Boundary terms in a cluster bound for the ionic t–V model on the two-leg ladder at n = 1/4

Spinless fermions move on an infinite one-dimensional lattice with sites A, B, C and D in each cell. Each cell's bonds, with the far end's cell offset in brackets, are of two types:
  α (legs): A–C, B–D, C–A(1), D–B(1), with t = 1, V = −0.5
  β (rungs): A–B, C–D, with t = 0.7, V = −0.35
Each site has three bonds.

  H = Σ_bonds [−t T_ij + V n_i n_j] + Σ_sites ε n_i,

with T_ij = c†_i c_j + h.c. and n_i = c†_i c_i. Here ε = −0.25 on A and D; ε = 0.25 on B and C. There are n = 1/4 fermions per site, or 1 per cell, and e is the ground-state energy per site.

Take the cluster A0 B0 C0 D0 A1 B1 C1 D1 A2, with sites numbered 1 to 9 in that order. Sites are named by position, so B1 is site B of cell 1. Which equalities between the means of equivalent operators raise its lower bound on e most, starting from equal weights?

Bounds are rounded outwards (lower ones down, upper ones up). Gaps and percentages come from the printed numbers.

Averaging a ground state over the lattice's symmetries keeps its energy and gives equivalent terms equal means. The equivalent sites are A ~ D and B ~ C. So if a cluster operator h has the same total coefficient, for each type of term, as one cell of H − μ Σ n_i, then 4e − μ = ⟨h⟩, which is at least the lowest level λ of h over all sectors of particle number. Each bound has its own best μ, and a cluster's means refer to a mixture of the lowest states of h with the right density. The cluster has the bonds α 13 24 35 46 57 68 79, β 12 34 56 78. Equal weights give
  h = −(4/7)(T_13 + T_24 + T_35 + T_46 + T_57 + T_68 + T_79) − 0.35(T_12 + T_34 + T_56 + T_78) − (2/7)(n_1 n_3 + n_2 n_4 + n_3 n_5 + n_4 n_6 + n_5 n_7 + n_6 n_8 + n_7 n_9) − 0.175(n_1 n_2 + n_3 n_4 + n_5 n_6 + n_7 n_8) − 0.1(n_1 + n_4 + n_5 + n_8 + n_9) + 0.125(n_2 + n_3 + n_6 + n_7) − μ[0.4(n_1 + n_4 + n_5 + n_8 + n_9) + 0.5(n_2 + n_3 + n_6 + n_7)],
and e ≥ −0.5797 at μ ≈ −1.62. The largest sector has 126 states. Some of the means that should agree are (uncertified)
  n_1 0.234, n_4 0.380, n_5 0.340, n_8 0.216, n_9 0.181;
  n_2 0.165, n_3 0.233, n_6 0.211, n_7 0.312;
  T_13 0.420, T_24 0.471, T_35 0.337, T_46 0.393, T_57 0.557, T_68 0.347, T_79 0.462;
  n_1 n_3 0.012, n_2 n_4 0.009, n_3 n_5 0.058, n_4 n_6 0.048, n_5 n_7 0.032, n_6 n_8 0.019, n_7 n_9 0.004;
  T_12 0.338, T_34 0.417, T_56 0.315, T_78 0.401;
  n_1 n_2 0.012, n_3 n_4 0.048, n_5 n_6 0.050, n_7 n_8 0.030.

Upper bounds come from trial states. Uncorrelated sites, filled at random so as to minimize just the on-site terms, have energy −0.0625. A Hartree–Fock state with about equal densities on equivalent sites gives e ≤ −0.5286. Matrix-product states of bond dimension 16, 40 and 100 give e ≤ −0.5286, −0.5301 and −0.5303. A gap is the distance from a lower bound to −0.5303, relative to the energy −0.0625 + 0.5303 = 0.4678 gained over the uncorrelated sites.

If operators F and G are equivalent in the lattice, a multiple of F − G may be added to h, and the best one forces ⟨F⟩ = ⟨G⟩. For the five types of operator whose means disagree most, among simple ones on up to three orbitals, imposing just the most violated relation gives
  T_14 − T_45, with mean 0.306: e ≥ −0.5744;
  T_59 − T_48, with mean 0.280: e ≥ −0.5735;
  T_69 − T_47, with mean 0.265: e ≥ −0.5733;
  T_57 − T_35, with mean 0.220: e ≥ −0.5757;
  n_4 − n_9, with mean 0.199: e ≥ −0.5756.
Each step below makes such trials and keeps the best, reoptimizing all coefficients. An arrow is a translation, and ~ another symmetry.
step | F | G | their sites | ⟨F⟩, ⟨G⟩ before | both after | lower bound | its rise as a share of the starting gap
1 | T_69 | T_47 | B1 A2 ~ D0 C1 | 0.095, −0.170 | −0.041 | −0.5733 | 13%
2 | T_57 | T_35 | A1 C1 ~ C0 A1 | 0.582, 0.304 | 0.435 | −0.5682 | 10%
3 | n_7 | n_2 | C1 ~ B0 | 0.277, 0.132 | 0.196 | −0.5654 | 5.7%
4 | n_4 | n_9 | D0 ~ A2 | 0.348, 0.133 | 0.263 | −0.5616 | 7.7%
5 | T_39 | T_17 | C0 A2 ~ A0 C1 | 0.002, −0.161 | −0.088 | −0.5593 | 4.7%
6 | T_23 | T_36 | B0 C0 ~ C0 B1 | 0.325, 0.143 | 0.220 | −0.5574 | 3.8%
7 | T_16 | T_25 | A0 B1 ~ B0 A1 | 0.099, −0.051 | 0.013 | −0.5555 | 3.8%
8 | T_59 | T_48 | A1 A2 ~ D0 D1 | 0.286, 0.116 | 0.191 | −0.5537 | 3.6%
9 | T_58 | T_45 | A1 D1 ~ D0 A1 | 0.335, 0.254 | 0.284 | −0.5531 | 1.2%
10 | T_47 | T_38 | D0 C1 ~ C0 D1 | 0.055, 0.007 | 0.030 | −0.5529 | 0.4%
11 | n_4 T_12 | n_1 T_34 | D0 A0 B0 ~ A0 C0 D0 | 0.057, 0.026 | 0.040 | −0.5523 | 1.2%
12 | n_5 | n_1 | A1 → A0 | 0.300, 0.252 | 0.278 | −0.5521 | 0.4%
13 | T_38 | T_25 | C0 D1 ~ B0 A1 | 0.035, 0.006 | 0.023 | −0.5518 | 0.6%
14 | T_46 | T_57 | D0 B1 ~ A1 C1 | 0.436, 0.387 | 0.402 | −0.5514 | 0.8%
15 | n_5 T_69 | n_1 T_25 | A1 B1 A2 → A0 B0 A1 | −0.031, −0.051 | −0.037 | −0.5512 | 0.4%

Steps 1, 5, 6, 7, 8, 9, 10, 11, 13 and 15 bring in operators that h did not contain. Rounded to three decimals, the final certificate, at μ = −1.533, adds to h
  0.141(T_69 − T_47) − 0.001(T_57 − T_35) + 0.398(n_7 − n_2) + 0.094(n_4 − n_9) + 0.125(T_39 − T_17) + 0.193(T_23 − T_36) − 0.011(T_16 − T_25) + 0.116(T_59 − T_48) + 0.129(T_58 − T_45) + 0.099(T_47 − T_38) + 0.125(n_4 T_12 − n_1 T_34) + 0.093(n_5 − n_1) + 0.078(T_38 − T_25) + 0.072(T_46 − T_57) + 0.083(n_5 T_69 − n_1 T_25).
With 0, 1, 2, … fermions the lowest levels are about 0.00, −0.672, −0.672, −0.672, −0.671, −0.47, −0.01, 0.87, 1.97, 3.43. The proved minimum gives e ≥ [−0.6718 − 1.533]/4 = −0.5512.

Optimizing the weights of H's terms imposes 25 relations and gives −0.5523. Whole families add to that:
family | more relations | lower bound | share of that gap closed
+ T_ij | 15 | −0.5505 | 8.2%
+ n_k n_i n_j | 53 | −0.5511 | 5.5%
+ n_i n_j | 15 | −0.5518 | 2.3%
+ the families on up to two orbitals together | 30 | −0.5504 | 8.6%
The single families' largest mismatches at the optimized weights are T_39 −0.023 against T_28 −0.171; n_4 n_8 n_9 0.008 against n_4 n_5 n_9 0.001; n_4 n_8 0.075 against n_5 n_9 0.059.
The last row took 1 s from a warm start, and the 15 chosen relations reach 97% of its gain over their starting point.

The gap 0.0201 of the best bound splits among the terms of H by the difference of their uncertified means:
term | coefficient per site | mean in the bound | in the best trial state | part of the gap
n_i on A and D | −0.125 | 0.2781 | 0.2800 | −0.0002
n_i on B and C | 0.125 | 0.2219 | 0.2200 | −0.0002
T_ij on α bonds | −1 | 0.4121 | 0.3846 | 0.0275
n_i n_j on α bonds | −0.5 | 0.0237 | 0.0297 | −0.0030
T_ij on β bonds | −0.35 | 0.3199 | 0.3331 | −0.0046
n_i n_j on β bonds | −0.175 | 0.0422 | 0.0386 | 0.0006

Result: −0.5504 ≤ e ≤ −0.5303, a gap of 4.3%. The lower bound comes from adding the families on up to two orbitals together, by a separate certificate that is not shown.